Searching for the best lower bound from a fixed number of operators: 6 electrons in 6 orbitals of the molecule CC(F)SCl

The molecule C₂H₄ClFS (SMILES CC(F)SCl, with its heavy atoms numbered from the left). Bond lengths in Å: C2–S 1.83; S–Cl 2.02; C2–H9 1.10. We keep 6 electrons in 6 localized RHF/6-31G* orbitals, and freeze the other 52. Filled in the mean field: 1 = σ(S–Cl), 2 = σ(C2–S), 3 = σ(C2–H9). Empty: 4 = σ*(S–Cl), 5 = σ*(C2–S), 6 = σ*(C2–H9).

Let a_p and b_p remove an up and a down electron from orbital p, and E_pq = a_p†a_q + b_p†b_q. Then H = Σ h_pq E_pq + ½ Σ (pq|rs) (E_pq E_rs − δ_qr E_ps) is defined by these rounded integrals, with h_pq = h_qp and (pq|rs) = (qp|rs) = (rs|pq). Any others are set to zero. That can drop small repulsion integrals. With that and the rounding, this H is only a model of the active space. Energies are in millihartree.
h11 = −2349, h22 = −2776, h33 = −2590, h44 = −1732, h55 = −1993, h66 = −1675, h12 = −73, h13 = 43, h14 = −174, h15 = 72, h16 = 16, h23 = −142, h24 = −25, h25 = −118, h26 = −29, h34 = −19, h35 = −77, h36 = −208, h45 = 22, h46 = 5, h56 = −41
(11|11) = 576, (11|22) = 323, (11|33) = 189, (11|44) = 453, (11|55) = 306, (11|66) = 189, (22|22) = 629, (22|33) = 387, (22|44) = 338, (22|55) = 528, (22|66) = 384, (33|33) = 708, (33|44) = 209, (33|55) = 395, (33|66) = 641, (44|44) = 422, (44|55) = 319, (44|66) = 205, (55|55) = 502, (55|66) = 395, (66|66) = 634
(12|12) = 11, (14|14) = 109, (15|15) = 10, (23|23) = 15, (24|24) = 14, (25|25) = 129, (26|26) = 16, (35|35) = 20, (36|36) = 157, (45|45) = 16, (56|56) = 21
(11|12) = 21, (11|13) = −6, (11|14) = −31, (11|16) = 11, (11|24) = 19, (11|25) = −57, (11|26) = −9, (11|34) = −15, (11|35) = 13, (11|36) = 23, (11|45) = −22, (11|46) = −9, (22|13) = −12, (22|14) = 74, (22|15) = −27, (22|16) = −7, (22|23) = 22, (22|24) = 6, (22|25) = 31, (22|35) = 29, (22|36) = 83, (22|46) = 6, (22|56) = 7, (33|12) = −14, (33|13) = 10, (33|14) = 35, (33|15) = −18, (33|16) = −11, (33|23) = 18, (33|24) = −8, (33|25) = 104, (33|26) = 28, (33|34) = 40, (33|36) = 9, (33|45) = 9, (33|46) = 11, (33|56) = 9, (44|12) = 10, (44|13) = −7, (44|14) = 10, (44|16) = 6, (44|25) = −62, (44|34) = −14, (44|35) = 14, (44|36) = 20, (44|56) = 6, (55|13) = −7, (55|14) = 64, (55|15) = −21, (55|23) = 16, (55|25) = 55, (55|34) = 6, (55|35) = 18, (55|36) = 93, (55|45) = 6, (55|46) = 10, (66|12) = −12, (66|13) = 9, (66|14) = 31, (66|15) = −19, (66|16) = −11, (66|23) = 10, (66|25) = 109, (66|26) = 20, (66|34) = 35, (66|45) = 7, (66|46) = 10
(12|15) = −7, (12|23) = −6, (12|24) = 11, (12|25) = −12, (12|45) = −11, (13|14) = −6, (14|15) = −13, (14|25) = −25, (14|45) = 10, (15|24) = −8, (15|25) = −6, (15|36) = −7, (15|45) = 8, (23|25) = 10, (23|26) = 13, (23|35) = 15, (23|36) = 11, (23|45) = 6, (23|56) = 13, (24|45) = −14, (25|34) = 15, (25|36) = 45, (25|46) = 8, (26|35) = 12, (26|36) = −6, (26|56) = 16, (35|36) = 7, (35|56) = 17, (36|46) = 14, (36|56) = −8

E₀ is the lowest energy of this finite-basis H for 6 electrons with total spin 0. ⟨H⟩ is linear in the moments γ_pq = ⟨E_pq⟩ and Γ(pq|rs) = ⟨E_pq E_rs⟩ − δ_qr γ_ps, the spin-free one- and two-electron reduced density matrices (RDMs). As H is real, we can take the state to be real, with γ_pq = γ_qp and Γ(pq|rs) = Γ(rs|pq) = Γ(qp|sr). Minimizing ⟨H⟩ over all values of the moments that meet a chosen set of necessary conditions is a semidefinite program, and gives a lower bound (the variational 2-RDM method, or bootstrap).

Our operators are the excitations E_pq, the triplet excitations M_pq = √6 b_p†a_q, the singlet pairs S_pq = b_q a_p + b_p a_q, the triplet pairs T_pq = √6 a_q a_p, the hole pairs S† and T†, and c_p = √2 a_p and c†. The square roots only clear fractions. Averaging a state over all directions of its spin leaves γ and Γ unchanged, so we always do so, for trial states too. Then γ and Γ determine the averages of our operators' products. Normal ordering gives
⟨E_pq†E_rs⟩ = δ_pr γ_qs + Γ(qp|rs)
⟨M_pq†M_rs⟩ = 3δ_pr γ_qs − Γ(qp|rs) − 2Γ(qs|rp)
⟨S_pq†S_rs⟩ = Γ(pr|qs) + Γ(ps|qr)
⟨T_pq†T_rs⟩ = Γ(pr|qs) − Γ(ps|qr)
For holes, add 2δ_pq w_rs + 2δ_rs w_pq − δ_ps w_rq − δ_rq w_ps to each Γ(pq|rs), where w = δ − γ.

The N-representability conditions that we impose are:
- Sum rules, two for the number of electrons and one for the total spin: Σ γ_pp = 6, Σ_r Γ(pq|rr) = 5γ_pq and Σ_r Γ(pr|rq) = −γ_pq.
- Box bounds: 0 ≤ γ_pp ≤ 2, 0 ≤ Γ(pp|qq) ≤ 4, and any other γ is within ±1 and Γ within ±2.
- ⟨A†A⟩ ≥ 0 for each single operator A above.
- The square O†O has ⟨O†O⟩ ≥ 0 for every real combination O of the operators in a chosen basis, so that their moment matrix ⟨A†B⟩ is positive semidefinite. It has a block for each type of operator, and the constant 1 counts as type E. Complete blocks give the P (S, T), Q (S†, T†) and G (E, M) conditions.

This H is small enough to diagonalize, so we do that first. To make a trial state, we take the main kets of the exact lowest state, and optimize and round their amplitudes. This trial state, which we don't normalize, gives an upper bound. In its kets, pq creates the singlet pair a_p†b_q† + a_q†b_p†, and pp creates a_p†b_p†.
ψ = 500|11 22 33⟩ − 45|11 33 55⟩ − 45|22 33 44⟩ − 44|11 22 66⟩ − 6|11 25 36⟩ − 5|11 22 55⟩ + 5|11 23 56⟩ − 5|11 25 34⟩ + 5|11 55 66⟩ + 5|22 33 45⟩ − 4|11 23 66⟩ − 4|11 33 44⟩ − 4|12 33 45⟩ − 4|12 33 55⟩ + 4|14 25 33⟩ + 4|15 22 33⟩ + 4|16 22 33⟩ + 4|22 44 66⟩ + 4|33 44 55⟩ − 3|11 23 55⟩ − 3|11 24 33⟩ − 3|11 33 66⟩ − 3|12 33 44⟩ + 2|15 22 36⟩
Its energy is U ≈ −10014.335, and its correlation energy, counted from its first ket, is 41. The orbitals hold 1.98, 1.98, 1.98, 0.02, 0.02 and 0.02 electrons. By the gap we mean U minus the lower bound, and by a gain or loss a rise or fall of the lower bound. We also solve with complete blocks beforehand, and use that bound and E₀ to judge our progress and decide when to stop.

We start with the operators that come nearest to annihilating ψ, those whose ⟨A†A⟩ in ψ is under 0.1 times its average over all states with this number and spin:
Block E: all but the constant, E11, E22, E33, E41, E42, E43, E51, E52, E53, E61, E62 and E63
Block M: all but M41, M42, M43, M51, M52, M53, M61, M62 and M63
Block S: all but S11, S12, S13, S22, S23 and S33
Block S†: all but S44†, S45†, S46†, S55†, S56† and S66†
Block T: all but T12, T13 and T23
Block T†: all but T45†, T46† and T56†
Block c: c4, c5, c6
Block c†: c1†, c2†, c3†
The bound is then −11517.

We may add 12 operators, and want the smallest gap. We first choose them greedily. At each step we look for single operators or small groups that would rule out the current minimizer, and shortlist them, mainly by cheap estimates that use ψ. We try each candidate by solving again, and keep the one that raises the bound most per operator. Those that we show or work through are picked afterwards: the winner, and a sample that favours large gains and violations. Choices are made before rounding, and ties or very near ties are broken arbitrarily. Gains, losses and computed bounds follow from the rounded gaps, so a very small gain or loss shows as zero. Moments, matrix entries, weights and other diagnostics are each rounded from unrounded values, so they can disagree in the last digits, or show as zero when small. Numbers are computed in floating point unless they are called proved. Proved bounds are rounded outwards, and the windows between them come from the printed numbers, as do percentages. By the minimizer we mean the optimal moments, taken near their analytic centre if they aren't unique.

The dual solution is a certificate: it writes ⟨H⟩ as the bound plus nonnegative terms, such as weighted squares. A term's slack is its value in ψ, so the slacks add up to the gap and show where the bound, or ψ, falls short. In a tight certificate, an operator's square can therefore have a large weight only if the operator nearly annihilates ψ. A certificate's split into squares isn't unique, so squares that we quote in different places can come from different splits. In tables, O combines the new operators, and perhaps some already in the basis, so that its square has a negative average at the minimizer.

Step 1. The gap is 1503. We try 29 candidates, and show 7.
Slack in each block or other part of the certificate, leaving out any that rounds to zero: box bounds 1465, single operators 10, E 8, M 5, S 4, S† 7, T 1, T† 3.
The off-diagonal moments that lower the minimizer's energy most, relative to ψ, are Γ(14|22) = −2 (0.00 in ψ; coefficient 148 in ⟨H⟩, counting every term with this moment), Γ(36|36) = −2 (−0.17 in ψ; coefficient 157 in ⟨H⟩), γ25 = 1 (0.00 in ψ; coefficient −236 in ⟨H⟩) and Γ(25|25) = −2 (−0.18 in ψ; coefficient 129 in ⟨H⟩).
add | O | ⟨O†O⟩ | in ψ | gain
E22, E33, E51 | E14 − E15 − E51 + 0.5 E22 + 0.5 E33 | −14 | 5.8 | 212
E52 | E14 + E15 − E52 | −6.0 | 1.9 | 615
M51 | M14 − M15 + M51 | −18 | 5.8 | 247
M52 | M14 + M15 + M52 | −18 | 5.8 | 415
S23 | S56 + 0.8 S23 | −5.1 | 1.2 | 143
S33 | S33 + S55 + S56 | −12 | 3.9 | 374
S66† | S22† − S23† + S66† | −12 | 3.9 | 374
We keep E52, which moves an electron from σ(C2–S) to σ*(C2–S). The new certificate has E52 in the square of E25 + 0.7 E36 − 0.39 E14 + 0.29 E52 + …, with weight 221, and its cross terms with E52 supply all of the coefficient 129 of Γ(25|25) in ⟨H⟩.

Step 2. The gap is 888. We try 24 candidates, and show 10.
(a) The minimizer has Γ(14|15) = 2 (0.02 in ψ; coefficient −26 in ⟨H⟩) and Γ(14|14) = −2 (−0.18 in ψ; coefficient 109 in ⟨H⟩). For A = M14, B = M15 and C = M41,
⟨A†A⟩ = 3γ44 − 2Γ(11|44) − Γ(14|41) = 0.08
⟨A†B⟩ = 3γ45 − 2Γ(11|45) − Γ(14|51) = 0.00, ⟨B†B⟩ = 3γ55 − 2Γ(11|55) − Γ(15|51) = 0.01
⟨A†C⟩ = −3Γ(14|14) = 6, ⟨B†C⟩ = −3Γ(14|15) = −6, ⟨C†C⟩ = 3γ11 − 2Γ(11|44) − Γ(14|41) = 5.91
So O = A − B − C has ⟨O†O⟩ = −18, against 4.8 in ψ.
Adding M41 would constrain Γ(14|14), Γ(14|15), Γ(15|24), Γ(11|34) and Γ(14|22), whose box-bound terms have slack 199 + 51 + 32 + 6 + 4 = 292. It gains 293.
(b) The minimizer has Γ(35|36) = −2 (0.00 in ψ; coefficient 14 in ⟨H⟩) and Γ(26|36) = 2 (0.02 in ψ; coefficient −12 in ⟨H⟩). For A = M26, B = M35 and C = M63,
⟨A†A⟩ = 3γ66 − 2Γ(22|66) − Γ(26|62) = 0.01
⟨A†B⟩ = −2Γ(23|56) − Γ(26|53) = 0.00, ⟨B†B⟩ = 3γ55 − 2Γ(33|55) − Γ(35|53) = 0.02
⟨A†C⟩ = −3Γ(26|36) = −6, ⟨B†C⟩ = −3Γ(35|36) = 6, ⟨C†C⟩ = 3γ33 − 2Γ(33|66) − Γ(36|63) = 5.92
So O = A − B + C has ⟨O†O⟩ = −18, against 5.9 in ψ.
Adding M63 would constrain Γ(36|36), Γ(26|35), Γ(35|36), Γ(15|36) and Γ(26|36), whose box-bound terms have slack 287 + 48 + 28 + 28 + 24 = 415. It gains 383.
Gains from other candidates: E51 → 147; E63 → 382; M42 → 67; M51 → 122; M52 → 78; S12 → 53; S33 → 351; S66† → 354.
We keep M63, which moves an electron from σ(C2–H9) to σ*(C2–H9) and flips its spin.

Step 3. The gap is 505. We try 24 candidates, and show 11.
Terms with most slack, taking at most one from each block: 109(2 + Γ(14|14)) has 199; 26(2 − Γ(14|15)) has 51.
(a) The minimizer has Γ(14|14) = −2 (−0.18 in ψ; coefficient 109 in ⟨H⟩). For A = S11† and B = S44†,
⟨A†A⟩ = 4 − 4γ11 + 2Γ(11|11) = 0.00
⟨A†B⟩ = 2Γ(14|14) = −4, ⟨B†B⟩ = 4 − 4γ44 + 2Γ(44|44) = 3.55
So O = A + 0.7B has ⟨O†O⟩ = −3.9, against 1.5 in ψ.
Adding S44† would constrain Γ(14|14) and Γ(24|24), whose box-bound terms have slack 199 + 28 = 227. It gains 229.
(b) The minimizer has Γ(15|15) = −2 (0.00 in ψ; coefficient 10 in ⟨H⟩) and Γ(14|15) = 2 (0.02 in ψ; coefficient −26 in ⟨H⟩). For A = M15, B = M51 and C = M14,
⟨A†A⟩ = 3γ55 − 2Γ(11|55) − Γ(15|51) = 0.08
⟨A†B⟩ = −3Γ(15|15) = 6, ⟨B†B⟩ = 3γ11 − 2Γ(11|55) − Γ(15|51) = 5.60
⟨A†C⟩ = 3γ45 − 2Γ(11|45) − Γ(14|51) = 0.00, ⟨B†C⟩ = −3Γ(14|15) = −6, ⟨C†C⟩ = 3γ44 − 2Γ(11|44) − Γ(14|41) = 0.34
So O = A − B − 0.9C has ⟨O†O⟩ = −17, against 5.8 in ψ.
Adding M51 would constrain Γ(14|15), Γ(15|24), Γ(15|36) and Γ(15|15), whose box-bound terms have slack 51 + 32 + 28 + 20 = 131. It gains 105.
(c) The minimizer has Γ(15|15) = −2 (0.00 in ψ; coefficient 10 in ⟨H⟩), Γ(14|14) = −2 (−0.18 in ψ; coefficient 109 in ⟨H⟩), Γ(11|11) = 1.77, Γ(44|44) = 0.00, Γ(45|45) = 0.00 and Γ(55|55) = 0.02. For O = S11 + S44 + S55,
⟨O†O⟩ = 2Γ(11|11) + 2Γ(44|44) + 2Γ(55|55) + 4Γ(14|14) + 4Γ(15|15) + 4Γ(45|45) = 3.54 + 0.00 + 0.04 − 8.00 − 8.00 + 0.00 = −12.42, against 3.3 in ψ.
Adding S11 would constrain Γ(14|14), Γ(14|15) and Γ(15|15), whose box-bound terms have slack 199 + 51 + 20 = 270. It gains 264.
Gains from other candidates: E41 → 232; E42 → 61; M41 → 256; M42 → 62; M62 → 37; S12 → 38; S22 → 61; S45† → 89.
We keep S11, which takes a singlet pair from σ(S–Cl). The new certificate has S11 in the square of S44 − 0.24 S45 + 0.24 S11 + 0.09 S55 + …, with weight 115, and its cross terms with S11 supply all of the coefficient 109 of Γ(14|14) in ⟨H⟩.

Step 4. The gap is 241.2. We try 25 candidates, and show 11.
Slack by part: box bounds 159, E 32, M 29, S 12, S† 8, T† 1.
Terms with most slack: 20(2 + Γ(35|35)) has 40; 16(2 − Γ(15|24)) has 32; 16(2 + Γ(26|26)) has 32.
(a) The minimizer has Γ(26|26) = −2 (−0.01 in ψ; coefficient 16 in ⟨H⟩), Γ(24|24) = −2 (−0.02 in ψ; coefficient 14 in ⟨H⟩), γ22 = 1.94, γ44 = 0.13, γ66 = 0.13, Γ(22|22) = 1.88, Γ(44|44) = 0.09, Γ(46|46) = 0.00 and Γ(66|66) = 0.01. For O = S22† + 0.5 S44† + 0.5 S66†,
⟨O†O⟩ = [4 − 4γ22 + 2Γ(22|22)] + 0.25[4 − 4γ44 + 2Γ(44|44)] + 0.25[4 − 4γ66 + 2Γ(66|66)] + 2Γ(24|24) + 2Γ(26|26) + Γ(46|46) = 0.00 + 0.92 + 0.88 − 4.00 − 4.00 + 0.00 = −6.20, against 2.0 in ψ.
Adding S44† and S66† would constrain Γ(26|26) and Γ(24|24), whose box-bound terms have slack 32 + 28 = 60. They gain 91.1, and separately they gain 40.4 and 55.2.
(b) The minimizer has Γ(22|44) = 0.18 and Γ(24|42) = −0.11. For O = M24 − 0.6 M42,
⟨O†O⟩ = [3γ44 − 2Γ(22|44) − Γ(24|42)] + 0.36[3γ22 − 2Γ(22|44) − Γ(24|42)] + 3.6Γ(24|24) = 0.14 + 2.01 − 7.20 = −5.05, against 2.1 in ψ.
Adding M42 would constrain Γ(15|24) and Γ(24|24), whose box-bound terms have slack 32 + 28 = 60. It gains 61.1.
(c) The minimizer has Γ(35|35) = −2 (−0.02 in ψ; coefficient 20 in ⟨H⟩), γ33 = 1.87, γ55 = 0.06, Γ(33|55) = 0.06 and Γ(35|53) = −0.05. For O = M35 − 0.6 M53,
⟨O†O⟩ = [3γ55 − 2Γ(33|55) − Γ(35|53)] + 0.36[3γ33 − 2Γ(33|55) − Γ(35|53)] + 3.6Γ(35|35) = 0.11 + 1.99 − 7.20 = −5.10, against 2.1 in ψ.
Adding M53 would constrain Γ(35|35) and Γ(15|36), whose box-bound terms have slack 40 + 28 = 68. It gains 71.8.
Gains from other candidates: E42 → 57.5; E51 → 56.5; M61 → 25.5; M62 → 36.4; S22 → 60.7; S33 → 53.0; S55† → 44.1; S66† → 55.2.
We keep M53, which moves an electron from σ(C2–H9) to σ*(C2–S) and flips its spin.

Step 5. The gap is 169.4. We try 25 candidates, and show 10.
Slack by part: box bounds 92, E 29, M 30, S 10, S† 7, T† 1.
(a) The minimizer has Γ(26|26) = −2 (−0.01 in ψ; coefficient 16 in ⟨H⟩), Γ(22|22) = 1.88 and Γ(66|66) = 0.02. For O = S66 + 0.6 S22,
⟨O†O⟩ = 2Γ(66|66) + 0.72Γ(22|22) + 2.4Γ(26|26) = 0.04 + 1.35 − 4.80 = −3.41, against 1.4 in ψ.
Adding S22 would constrain Γ(26|26) and Γ(24|24), whose box-bound terms have slack 32 + 28 = 60. It gains 61.9.
(b) The minimizer has Γ(24|24) = −2 (−0.02 in ψ; coefficient 14 in ⟨H⟩), γ22 = 1.94, γ44 = 0.12, Γ(22|44) = 0.18 and Γ(24|42) = −0.11. For O = M24 − 0.6 M42,
⟨O†O⟩ = [3γ44 − 2Γ(22|44) − Γ(24|42)] + 0.36[3γ22 − 2Γ(22|44) − Γ(24|42)] + 3.6Γ(24|24) = 0.11 + 2.01 − 7.20 = −5.08, against 2.1 in ψ.
Adding M42 would constrain Γ(15|24) and Γ(24|24), whose box-bound terms have slack 32 + 28 = 60. It gains 59.8.
(c) The minimizer has Γ(15|24) = 2 (0.00 in ψ; coefficient −16 in ⟨H⟩), Γ(11|22) = 3.70, Γ(12|21) = −1.83, Γ(14|25) = 0.42, Γ(44|55) = 0.05 and Γ(45|54) = −0.03. For O = T45 + 0.3 T12,
⟨O†O⟩ = [Γ(44|55) − Γ(45|54)] + 0.09[Γ(11|22) − Γ(12|21)] + 0.6[Γ(14|25) − Γ(15|24)] = 0.08 + 0.50 − 0.95 = −0.37, against 0.56 in ψ.
Adding T12 would constrain Γ(15|24), whose box-bound term has slack 32. It gains 13.5.
Gains from other candidates: E41 → 9.4; E42 → 58.3; M41 → 36.2; M51 → 29.3; S12 → 36.7; S45† → 36.0; S66† → 50.6.
We keep S22, which takes a singlet pair from σ(C2–S). To see why S55 and S22 go together, note that S55|11 33 55⟩ = S22|11 22 33⟩. These kets have amplitudes −45 and 500 in ψ, so they cancel in S55 + 0.09 S22. Its square averages to 0.0012 in ψ, against 0.033 for S55 alone. The new certificate has S22 in the square of S55 + 0.48 S66 − 0.46 S36 + 0.2 S22 + …, with weight 41, and its cross terms with S22 supply all of the coefficient 16 of Γ(26|26) in ⟨H⟩.

Steps 6 to 11, showing only what we keep:
step | gap | add | O | ⟨O†O⟩ | in ψ | gain
6 | 107.5 | S12 | S45 − 0.7 S12 | −2.5 | 0.90 | 37.9
7 | 69.6 | S66† | S33† + 0.2 S66† | −0.21 | 0.050 | 17.3
8 | 52.3 | S44† | S11† + 0.2 S44† | −0.14 | 0.049 | 9.2
9 | 43.1 | E63 | E25 + E36 + 0.3 E63 + 0.2 E52 | −0.16 | 0.079 | 9.2
10 | 33.9 | E11, E33 | E25 − 0.6 E11 + 0.6 E33 + 0.2 E52 | −0.091 | 0.053 | 13.3
11 | 20.64 | S55† | S22† + 0.1 S55† | −0.043 | 0.0008 | 3.04

With 12 operators added, the bound is −10031.94 and the gap is 17.60.

Later choices can make earlier ones redundant, so we next try swaps. We take out each of the added operators in turn, try up to 20 likely others in its place, and list the best of them. For up to seven rounds we make the best swap, unless it gains very little. After the first round, a table may show only the best swap and a random sample of the others.

Swap 1. The gap is 17.60.
Terms with most slack: the square of E14 − 0.91 E25 − 0.83 E34 − 0.53 E66 + … with weight 71 has 4.7; the square of M36 + 0.34 M25 + 0.17 M66 − 0.14 M55 + … with weight 103 has 1.9; the square of S45 − 0.87 S44 + 0.25 S14 − 0.24 S36 + … with weight 71 has 1.3.
take out | gap without it | put in | gap then
E11 | 30.5 | 1 | 18.67
E33 | 30.2 | 1 | 19.96
E52 | 124.5 | T45† | 40.9
E63 | 27.37 | E41 | 23.92
M53 | 18.42 | M52 | 14.87
M63 | 24.59 | S56† | 17.32
S11 | 71.5 | E41 | 16.28
S12 | 50.4 | S45† | 16.94
S22 | 20.27 | M52 | 16.79
S44† | 21.17 | E41 | 17.31
S55† | 20.64 | E41 | 17.66
S66† | 19.73 | E41 | 16.87
Without M53, the minimizer has Γ(26|35) = −0.23 (0.00 in ψ; coefficient 24 in ⟨H⟩). For A = M25, B = M36, C = M52 and D = M63,
⟨A†A⟩ = 3γ55 − 2Γ(22|55) − Γ(25|52) = 0.09
⟨A†B⟩ = −2Γ(23|65) − Γ(25|63) = 0.036, ⟨B†B⟩ = 3γ66 − 2Γ(33|66) − Γ(36|63) = 0.06
⟨A†C⟩ = −3Γ(25|25) = 0.67, ⟨B†C⟩ = −Γ(25|36) − 2Γ(26|35) = 0.54, ⟨C†C⟩ = 3γ22 − 2Γ(22|55) − Γ(25|52) = 5.90
⟨A†D⟩ = −Γ(25|36) − 2Γ(26|35) = 0.54, ⟨B†D⟩ = −3Γ(36|36) = 0.56, ⟨C†D⟩ = −2Γ(23|65) − Γ(25|63) = 0.04, ⟨D†D⟩ = 3γ33 − 2Γ(33|66) − Γ(36|63) = 5.92
So O = A + B − 0.2C − 0.2D has ⟨O†O⟩ = −0.23, against 0.12 in ψ.
We swap M53 for M52.

Swap 2. The gap is 14.87.
take out | gap without it | put in | gap then
E11 | 27.96 | 1 | 15.52
E33 | 27.31 | 1 | 17.82
M52 | 18.42 | E41 | 15.41
S12 | 17.84 | E41 | 13.09
S55† | 56.1 | S33 | 15.70
S66† | 18.08 | E41 | 15.03
Without S12, the minimizer has Γ(14|25) = 0.24 (0.05 in ψ; coefficient −50 in ⟨H⟩). For A = E14, B = E25, C = E41 and D = E52,
⟨A†A⟩ = γ44 + Γ(14|41) = 0.037
⟨A†B⟩ = Γ(14|52) = −0.017, ⟨B†B⟩ = γ55 + Γ(25|52) = 0.021
⟨A†C⟩ = Γ(14|14) = −0.26, ⟨B†C⟩ = Γ(14|25) = 0.24, ⟨C†C⟩ = γ11 + Γ(14|41) = 1.96
⟨A†D⟩ = Γ(14|25) = 0.24, ⟨B†D⟩ = Γ(25|25) = −0.17, ⟨C†D⟩ = Γ(14|52) = −0.02, ⟨D†D⟩ = γ22 + Γ(25|52) = 1.98
So O = A − B + 0.2C − 0.2D has ⟨O†O⟩ = −0.11, against 0.033 in ψ.
We swap S12 for E41.

Swap 3. The gap is 13.09.
Slack by part: E 5.4, M 4.0, S 1.6, S† 1.4, T 0.4, T† 0.3.
Terms with most slack: the square of M14 − 0.92 M25 − 0.63 M46 − 0.59 M33 + … with weight 24 has 2.5; the square of E34 + 0.92 E36 − 0.49 E14 + 0.42 E25 + … with weight 74 has 1.8; the square of S36 − 0.33 S34 − 0.24 S55 − 0.2 S66 + … with weight 104 has 0.7.
Off the diagonal, the energy is lowered most by Γ(14|14) = −0.22 (−0.18 in ψ; coefficient 109 in ⟨H⟩), Γ(25|34) = −0.20 (−0.04 in ψ; coefficient 30 in ⟨H⟩), Γ(36|36) = −0.201 (−0.174 in ψ; coefficient 157 in ⟨H⟩) and Γ(15|24) = 0.21 (0.00 in ψ; coefficient −16 in ⟨H⟩).
take out | gap without it | put in | gap then
E33 | 26.16 | 1 | 15.69
E52 | 83.8 | E43 | 25.66
M52 | 46.0 | E51 | 14.76
S11 | 14.13 | M41 | 11.10
S22 | 14.94 | E43 | 12.07
Without S11, the minimizer has Γ(15|24) = 0.20 (0.00 in ψ; coefficient −16 in ⟨H⟩). For A = M14, B = M25, C = M41 and D = M52,
⟨A†A⟩ = 3γ44 − 2Γ(11|44) − Γ(14|41) = 0.08
⟨A†B⟩ = −2Γ(12|54) − Γ(14|52) = −0.021, ⟨B†B⟩ = 3γ55 − 2Γ(22|55) − Γ(25|52) = 0.07
⟨A†C⟩ = −3Γ(14|14) = 0.67, ⟨B†C⟩ = −Γ(14|25) − 2Γ(15|24) = −0.47, ⟨C†C⟩ = 3γ11 − 2Γ(11|44) − Γ(14|41) = 5.89
⟨A†D⟩ = −Γ(14|25) − 2Γ(15|24) = −0.47, ⟨B†D⟩ = −3Γ(25|25) = 0.55, ⟨C†D⟩ = −2Γ(12|54) − Γ(14|52) = −0.02, ⟨D†D⟩ = 3γ22 − 2Γ(22|55) − Γ(25|52) = 5.93
So O = A − 0.9B − 0.2C + 0.2D has ⟨O†O⟩ = −0.17, against 0.14 in ψ.
We swap S11 for M41.

Swap 4. The gap is 11.10.
take out | gap without it | put in | gap then
E41 | 14.72 | E43 | 13.51
M52 | 15.36 | E43 | 13.28
M63 | 15.28 | E43 | 12.61
S22 | 12.77 | E43 | 9.97
S66† | 14.22 | E43 | 11.19
Without S22, the minimizer has Γ(25|34) = −0.202 (−0.04 in ψ; coefficient 30 in ⟨H⟩), γ22 = 1.97, γ33 = 1.97, γ55 = 0.027, Γ(25|25) = −0.206, Γ(25|43) = 0.02, Γ(25|52) = 0.000 and Γ(34|43) = 0.00. For O = E25 + 0.1 E43 + 0.1 E52,
⟨O†O⟩ = [γ55 + Γ(25|52)] + 0.01[γ33 + Γ(34|43)] + 0.01[γ22 + Γ(25|52)] + 0.2Γ(25|34) + 0.2Γ(25|25) + 0.02Γ(25|43) = 0.0270 + 0.0197 + 0.0197 − 0.0404 − 0.0412 + 0.0004 = −0.0148, against 0.017 in ψ.
We swap S22 for E43.

Swap 5. The gap is 9.97.
take out | gap without it | put in | gap then
E11 | 25.46 | 1 | 12.46
E33 | 24.95 | 1 | 13.01
E41 | 15.55 | 1 | 13.14
E43 | 12.77 | 1 | 10.53
E52 | 26.39 | 1 | 23.73
E63 | 48.0 | E51 | 19.76
M41 | 13.14 | 1 | 10.13
M52 | 15.96 | 1 | 12.31
M63 | 14.30 | 1 | 11.08
S44† | 39.2 | S22 | 10.95
S55† | 72.6 | S33 | 33.2
S66† | 43.2 | S22 | 11.19
These swaps would gain very little, if anything, so we stop.

A greedy search favours the blocks that it has already opened. So for each block that lacks more than 6 operators at the start, we also try filling it first, and using the others only once it stops gaining. In both stages we undo any last steps that gain little per operator. These are the operators picked, with the gap after each:
Block E first: E52 → 888; E63 → 506; E41 → 272.2; E53 → 191.1; E42 → 134.4; E62 → 101.9; E51 → 79.4; E11 and E33 → 46.3; E43 → 42.6; the constant → 40.3; S33 → 28.23.
Block M first: M63 → 1057; M52 → 739; M53 → 504; M41 → 286.9; M42 → 192.1; M62 → 150.3; M51 → 124.1; E52 → 85.9; S66† → 54.7; E11 and E33 → 29.79; E63 → 19.56.
We also try a beam search, with a tighter shortlist. It extends each basis by only its most promising candidates, and keeps the best four such bases of each size, counting those with equal gaps as one. It picks these, with the gap after each: E52 → 888; E63 → 506; S11 → 243.3; E53 → 161.6; S22 → 98.9; S12 → 62.6; E11 and E33 → 35.6; S33 → 25.25; the constant → 20.69; E41 → 16.42; E43 → 13.38.

We can also work downwards, by completing blocks and then repeatedly dropping the new operators that the certificate needs least, until few enough are left:
blocks completed | new operators | gap with them all | left after pruning | gap
all | 46 | 3.06 | 1, E11, E22, E41, E43, E52, E63, M52, M63, S44†, S55†, S66† | 10.13
We also try completing block E, but even that doesn't beat the greedy choice, so we don't prune it.

The best choice that we kept is E11, E33, E41, E43, E52, E63, M41, M52, M63, S44†, S55† and S66†, with a gap of 9.97 against the greedy 17.60. It has 8 operators in common with the greedy choice.

Completing every block, which gives all of P, Q and G, would leave a gap of 3.06. Adding the T1 and T2 conditions as well, ⟨O†O + OO†⟩ ≥ 0 for every cubic O, would leave 0.443.

The sum-of-squares certificate for the conditions that we chose, rounded to rational numbers and verified in exact arithmetic, proves E₀ ≥ −10024.31. These are some of its main squares:
weight | operator | slack
325 | E36 + 0.18 E25 − 0.13 E44 − 0.12 E11 + … | 0.6
301 | E25 − 0.22 E11 + 0.22 E33 + 0.21 E66 + … | 0.7
92 | E66 + 0.93 E33 − 0.93 E11 − 0.84 E44 + … | 0.6
87 | M36 + 0.25 M66 + 0.22 M33 + 0.19 M25 + … | 0.4
80 | S22† + 0.26 S33† + 0.18 S11† + 0.12 S55† + … | 0.5
77 | M14 − 0.31 M15 + 0.21 M44 − 0.16 M25 + … | 0.4
The sum E11 + E44 counts the electrons in σ(S–Cl) and σ*(S–Cl) together, and that number fluctuates much less than its parts: its variance is 0.0014 in ψ, against 0.034 for E44 alone.
The sum E33 + E66 counts the electrons in σ(C2–H9) and σ*(C2–H9) together, and that number fluctuates much less than its parts: its variance is 0.0012 in ψ, against 0.033 for E33 alone.
The sum E33 + E66 counts the electrons in σ(C2–H9) and σ*(C2–H9) together, and that number fluctuates much less than its parts: its variance is 0.0012 in ψ, against 0.033 for E66 alone.

With the trial state, we have proved −10024.31 ≤ E₀ ≤ −10014.33, a window of 9.98, or 24% of ψ's correlation energy. Our earlier diagonalization gave E₀ ≈ −10014.75, so the lower bound is off by 9.56 and the upper by 0.42.